Sharing out the kinetic energy in Be₂He₂H₃¹⁴⁺ as a piece of the simple cubic lattice

Nuclei 1–7, of charges 4, 1, 1, 1, 2, 4, 2, are fixed at (0,0,1), (0,1,1), (1,1,0), (1,1,1), (1,1,2), (1,2,0) and (2,1,1), in units of 0.6. An electron in ℝ³, at distances r₁, …, r₇ from them, has H = −½Δ − 4/r₁ − 1/r₂ − 1/r₃ − 1/r₄ − 2/r₅ − 4/r₆ − 2/r₇ in atomic units. How well do fragments of fewer than 7 nuclei bound its ground energy E from below?

Bounds are rounded outwards (lower ones down, upper ones up). Gaps, and the percentages of them closed, come from the printed bounds.

The point group C₂ makes the sites within {1,6}, {2,3} and {5,7} equivalent. The distances are
site | to 1 | to 2 | to 3 | to 4 | to 5 | to 6 | to 7
1 | 0 | 0.6 | 1.04 | 0.849 | 1.04 | 1.47 | 1.34
2 | 0.6 | 0 | 0.849 | 0.6 | 0.849 | 1.04 | 1.2
4 | 0.849 | 0.6 | 0.6 | 0 | 0.6 | 0.849 | 0.6
5 | 1.04 | 0.849 | 1.2 | 0.6 | 0 | 1.34 | 0.849

If H is an average of Hamiltonians with charges on fewer sites, E is at least the average of their ground energies, since H's ground state is a trial state for each of these fragments. If each fragment's weight is shared among its images under C₂, it's enough to match the total charges 8 on {1,6}, 2 on {2,3}, 1 on {4} and 4 on {5,7}. Single atoms do best with charge 15 each and the weights 8/15, 2/15, 1/15 and 4/15, which gives E ≥ −112.5. For more sites, a search with linear programs picks weights, and charges in steps of 1. Beyond pairs it skips some sets of sites, favouring the most spread out. Pairs are certified in spheroidal coordinates, larger fragments by Birman–Schwinger.

With nearest-neighbour pairs:
−½Δ − 12/r₁ − 3/r₂ (sites 0.6 apart) ≥ −77.01, weight 2/3
−½Δ − 3/r₄ − 12/r₅ (sites 0.6 apart) ≥ −77.01, weight 1/3
The charges add up: (2/3)(12) = 8 on {1,6}; (2/3)(3) = 2 on {2,3}; (1/3)(3) = 1 on {4}; (1/3)(12) = 4 on {5,7}. So E ≥ −(2/3)(77.01) − (1/3)(77.01) ≥ −77.01.

With all pairs:
−½Δ − 8/r₁ − 8/r₄ (sites 0.849 apart) ≥ −41.85, weight 1/8
−½Δ − 7/r₁ − 7/r₆ (sites 1.47 apart) ≥ −29.29, weight 5/14
−½Δ − 7/r₁ − 7/r₇ (sites 1.34 apart) ≥ −29.77, weight 1/7
−½Δ − 8/r₁ − 8/r₇ ≥ −37.99, weight 1/8
−½Δ − 8/r₂ − 8/r₇ (sites 1.2 apart) ≥ −38.72, weight 1/4
The charges add up: (1/8)(8) + (5/14)(14) + (1/7)(7) + (1/8)(8) = 8 on {1,6}; (1/4)(8) = 2 on {2,3}; (1/8)(8) = 1 on {4}; (1/7)(7) + (1/8)(8) + (1/4)(8) = 4 on {5,7}. So E ≥ −(1/8)(41.85) − (5/14)(29.29) − (1/7)(29.77) − (1/8)(37.99) − (1/4)(38.72) ≥ −34.38.

With triples:
−½Δ − 5/r₁ − 5/r₃ − 5/r₅ (sites 1.04, 1.04, 1.2 apart) ≥ −22.89, weight 2/5
−½Δ − 5/r₁ − 5/r₄ − 5/r₆ (sites 0.849, 1.47, 0.849 apart) ≥ −24.84, weight 1/5
−½Δ − 5/r₁ − 5/r₅ − 5/r₆ (sites 1.04, 1.47, 1.34 apart) ≥ −21.68, weight 2/5
The charges add up: (2/5)(5) + (1/5)(10) + (2/5)(10) = 8 on {1,6}; (2/5)(5) = 2 on {2,3}; (1/5)(5) = 1 on {4}; (2/5)(5) + (2/5)(5) = 4 on {5,7}. So E ≥ −(2/5)(22.89) − (1/5)(24.84) − (2/5)(21.68) ≥ −22.80.

With quadruples:
−½Δ − 4/r₁ − 3/r₂ − 4/r₆ − 4/r₇ (sites 0.6, 1.47, 1.34, 1.04, 1.2, 1.04 apart) ≥ −20.12, weight 14/23
−½Δ − 4/r₁ − 3/r₄ − 3/r₅ − 4/r₆ (sites 0.849, 1.04, 1.47, 0.6, 0.849, 1.34 apart) ≥ −19.52, weight 5/23
−½Δ − 5/r₁ − 4/r₄ − 4/r₅ − 5/r₆ ≥ −27.39, weight 2/23
−½Δ − 4/r₁ − 3/r₅ − 4/r₆ − 3/r₇ (sites 1.04, 1.47, 1.34, 1.34, 0.849, 1.04 apart) ≥ −17.01, weight 3/46
−½Δ − 4/r₂ − 4/r₃ − 4/r₅ − 4/r₇ (sites 0.849, 0.849, 1.2, 1.2, 0.849, 0.849 apart) ≥ −23.30, weight 1/46
The charges add up: (14/23)(8) + (5/23)(8) + (2/23)(10) + (3/46)(8) = 8 on {1,6}; (14/23)(3) + (1/46)(8) = 2 on {2,3}; (5/23)(3) + (2/23)(4) = 1 on {4}; (14/23)(4) + (5/23)(3) + (2/23)(4) + (3/46)(6) + (1/46)(8) = 4 on {5,7}. So E ≥ −(14/23)(20.12) − (5/23)(19.52) − (2/23)(27.39) − (3/46)(17.01) − (1/46)(23.30) ≥ −20.49.

All 7 nuclei together, with 9 Sturmian shells each, give −19.33 ≤ E ≤ −19.04 in 2.2 s. Gaps are measured from −19.04.
fragments | site sets tried | lower | gap/(−E) | previous gap closed | added time
atoms | 4 | −112.5 | 491% | – | –
nearest-neighbour pairs | 3 | −77.01 | 304% | 38% | 0.4 s
all pairs | 12 | −34.38 | 81% | 74% | 0.5 s
triples | 13 | −22.80 | 20% | 75% | 22 s
quadruples | 10 | −20.49 | 7.6% | 61% | 48 s

By weight, the chosen pairs are 1.29 apart, against 0.924 over all 21 pairs. Searching again without one pair and its equivalents takes −34.38 to −38.12 for {1,6}, −34.95 for {1,4}, −34.79 for {1,7} and −34.75 for {2,7}. The pair bound lets each fragment choose its own state, with these uncertified moments:
state | ⟨−½Δ⟩ | ⟨1/r⟩ at 1,6 | ⟨1/r⟩ at 2,3 | ⟨1/r⟩ at 4 | ⟨1/r⟩ at 5,7
{1,4}, charges 8, 8 | 30.2 | 4.50 | – | 4.50 | –
{1,6}, charges 7, 7 | 24.4 | 3.83 | – | – | –
{1,7}, charges 7, 7 | 24.2 | 3.86 | – | – | 3.86
{1,7}, charges 8, 8 | 31.9 | 4.37 | – | – | 4.37
{2,7}, charges 8, 8 | 31.7 | – | 4.40 | – | 4.40
all 7 | 5.5 | 1.90 | 1.61 | 1.78 | 1.12
On average they pay 27.9 of kinetic energy for 62.3 of attraction, where the real state pays 5.5 for 24.5.

The nuclei repel by at least 92.60, so the −77.01 from nearest-neighbour pairs, unlike the atoms' bound, puts this geometry above −8, the energy of Be³⁺ and 6 distant bare nuclei.